Critical couplings of the well (1 − r)²/(1 + r)⁸, from Birman–Schwinger traces

In the continuum in three dimensions, H = −∇² − g v(r) (ħ = 1, mass ½), with v(r) = (1 − r)²/(1 + r)⁸. Bound states with ℓ = 0 appear at couplings g₁ < g₂ < …. Bound the first two from the sums Tₙ = Σⱼ gⱼ⁻ⁿ, then repeat for v multiplied by 1/(1 + r)² and for v multiplied by r/(1 + r).

Bounds are rounded outwards (lower ones down, upper ones up). Percentages come from the printed numbers.

At zero energy the reduced radial function obeys f″ = −g v f. Starting from f(∞) = 1, it is regular when the Jost function D(g), its value at r = 0, vanishes. With y = 1 + r and f = Σ(−g)ⁿfₙ, f₀ = 1, the step from v fₙ to fₙ₊₁ turns y^(−p) into y^(2−p)/((p − 1)(p − 2)). With D = Σ(−g)ⁿdₙ:

v f₀ = 1/y⁶ − 4/y⁷ + 4/y⁸
f₁ = 1/(20y⁴) − 2/(15y⁵) + 2/(21y⁶)
d₁ = 1/20 − 2/15 + 2/21 = 1/84 ≈ 0.01190476
v f₁ = 1/(20y¹⁰) − 1/(3y¹¹) + 29/(35y¹²) − 32/(35y¹³) + 8/(21y¹⁴)
f₂ = 1/(1440y⁸) − 1/(270y⁹) + 29/(3850y¹⁰) − 8/(1155y¹¹) + 2/(819y¹²)
d₂ = 1/1440 − 1/270 + 29/3850 − 8/1155 + 2/819 = 839/21621600 ≈ 0.00003880379
v f₂ = 1/(1440y¹⁴) − 7/(1080y¹⁵) + 10447/(415800y¹⁶) − 2696/(51975y¹⁷) + 13576/(225225y¹⁸) − 1688/(45045y¹⁹) + 8/(819y²⁰)
f₃ = 1/(224640y¹²) − 1/(28080y¹³) + 10447/(87318000y¹⁴) − 337/(1559250y¹⁵) + 1697/(7657650y¹⁶) − 844/(6891885y¹⁷) + 4/(140049y¹⁸)
d₃ = 3181/53330659200 ≈ 5.964674×10⁻⁸
d₄ ≈ 5.353511×10⁻¹¹, d₅ ≈ 3.146627×10⁻¹⁴, d₆ ≈ 1.302787×10⁻¹⁷

Decimals are shown rounded, and later steps use unrounded values. D is the determinant Π(1 − g/gⱼ) of a positive kernel, so T₁ = d₁, T₂ = d₁T₁ − 2d₂, and so on by Newton's identities:

T₂ = 1/7056 − 839/10810800 = 1213/18918900 ≈ 0.00006411578
T₃ = 1213/1589187600 − 839/1816214400 + 3181/17776886400 = 1712/3564636075 ≈ 4.802734×10⁻⁷
T₄ ≈ 5.717541×10⁻⁹ − 2.487935×10⁻⁹ + 7.100802×10⁻¹⁰ − 2.141404×10⁻¹⁰ ≈ 3.725546×10⁻⁹
T₅ ≈ 2.905961×10⁻¹¹, T₆ ≈ 2.268932×10⁻¹³

Positivity means Tₙ^(−1/n) < g₁ < Tₙ₋₁/Tₙ. By Bonferroni's inequalities, the first zero of D cut off at order n is a lower bound for odd n and an upper one for even n. A validated node count gives 128.046329 < g₁ < 128.046331, and brackets give each printed bound's relative error, from the middle of that interval.

n | Tₙ^(−1/n) | Tₙ₋₁/Tₙ | zero at order n
1 | 84 (34%) | none | 84 (34%)
2 | 124.8 (2.5%) | 186 (45%) | none
3 | 127.69 (0.28%) | 133.5 (4.3%) | 125.3 (2.1%)
4 | 127.997 (0.039%) | 128.92 (0.68%) | 128.28 (0.18%)
5 | 128.0389 (0.0058%) | 128.21 (0.13%) | 128.034 (0.0096%)
6 | 128.0451 (0.00096%) | 128.077 (0.024%) | 128.04682 (0.00038%)

Four traces also define a 2×2 Ritz problem, (T₁ − gT₂)(T₃ − gT₄) = (T₂ − gT₃)², or g² − 1652.749g + 195852.0 = 0. Its roots G₁ ≈ 128.49 and G₂ ≈ 1524.3 give g₁ ≤ 128.49, 2.0 times closer than T₃/T₄, and g₂ ≤ 1525. Taking G₂⁻⁴ ≈ 1.85×10⁻¹³ out of T₄ raises that trace's bound from 127.9978 to g₁ ≥ 127.9993, which removes 3.1% of its error. Taking G₁⁻² ≈ 0.000060571 out of T₂ gives g₂ ≥ 531, which is 19% below the node count's g₂ ≈ 655.69.

For v multiplied by 1/(1 + r)²:
v f₀ = 1/y⁸ − 4/y⁹ + 4/y¹⁰
f₁ = 1/(42y⁶) − 1/(14y⁷) + 1/(18y⁸)
d₁ = 1/42 − 1/14 + 1/18 = 1/126 ≈ 0.007936508
v f₁ = 1/(42y¹⁴) − 1/(6y¹⁵) + 55/(126y¹⁶) − 32/(63y¹⁷) + 2/(9y¹⁸)
f₂ = 1/(6552y¹²) − 1/(1092y¹³) + 11/(5292y¹⁴) − 2/(945y¹⁵) + 1/(1224y¹⁶)
d₂ = 1/6552 − 1/1092 + 11/5292 − 2/945 + 1/1224 = 47/2923830 ≈ 0.00001607481
v f₂ = 1/(6552y²⁰) − 5/(3276y²¹) + 437/(68796y²²) − 404/(28665y²³) + 1759/(99960y²⁴) − 377/(32130y²⁵) + 1/(306y²⁶)
f₃ = 1/(2240784y¹⁸) − 1/(248976y¹⁹) + 437/(28894320y²⁰) − 202/(6621615y²¹) + 1759/(50579760y²²) − 377/(17735760y²³) + 1/(183600y²⁴)
d₃ ≈ 1.463772×10⁻⁸
d₄ ≈ 7.566991×10⁻¹²
T₂ = 1/15876 − 47/1461915 = 541/17542980 ≈ 0.00003083855
T₃ = 541/2210415480 − 47/368402580 + 86407/1967679113400 ≈ 1.610857×10⁻⁷
T₄ ≈ 1.2784579×10⁻⁹ − 4.957236×10⁻¹⁰ + 1.161724×10⁻¹⁰ − 3.02680×10⁻¹¹ ≈ 8.686387×10⁻¹⁰
Then g² − 2296.090g + 390298.8 = 0, so 184.202 ≤ g₁ ≤ 184.87 and, from T₂, 795 ≤ g₂ ≤ 2112.

For v multiplied by r/(1 + r):
v f₀ = 1/y⁶ − 5/y⁷ + 8/y⁸ − 4/y⁹
f₁ = 1/(20y⁴) − 1/(6y⁵) + 4/(21y⁶) − 1/(14y⁷)
d₁ = 1/20 − 1/6 + 4/21 − 1/14 = 1/420 ≈ 0.002380952
v f₁ = 1/(20y¹⁰) − 5/(12y¹¹) + 299/(210y¹²) − 179/(70y¹³) + 107/(42y¹⁴) − 4/(3y¹⁵) + 2/(7y¹⁶)
f₂ = 1/(1440y⁸) − 1/(216y⁹) + 299/(23100y¹⁰) − 179/(9240y¹¹) + 107/(6552y¹²) − 2/(273y¹³) + 1/(735y¹⁴)
d₂ = 1/1440 − 1/216 + 299/23100 − 179/9240 + 107/6552 − 2/273 + 1/735 = 23/13759200 ≈ 1.671609×10⁻⁶
d₃ ≈ 5.470891×10⁻¹⁰, d₄ ≈ 1.019470×10⁻¹³
T₂ = 1/176400 − 23/6879600 = 1/429975 ≈ 2.325717×10⁻⁶
T₃ = 1/180589500 − 23/5778864000 + 11233/6844101264000 = 421/131617332000 ≈ 3.198667×10⁻⁹
T₄ ≈ 7.6158735×10⁻¹² − 3.8876884×10⁻¹² + 1.3025931×10⁻¹² − 4.077881×10⁻¹³ ≈ 4.622990×10⁻¹²
Then g² − 6857.504g + 4241661 = 0, so 682.00 ≤ g₁ ≤ 687.5 and, from T₂, 2183 ≤ g₂ ≤ 6171.

In these two cases node counts give g₁ ≈ 184.267 and 682.67, and g₂ ≈ 951.74 and 2744.6, so g₂/g₁ goes from 5.12 to 5.17 and 4.02. Bargmann's 1/T₁ now falls short of g₁ by 32% and 38%, and T₂^(−1/2) by 2.3% and 3.9%.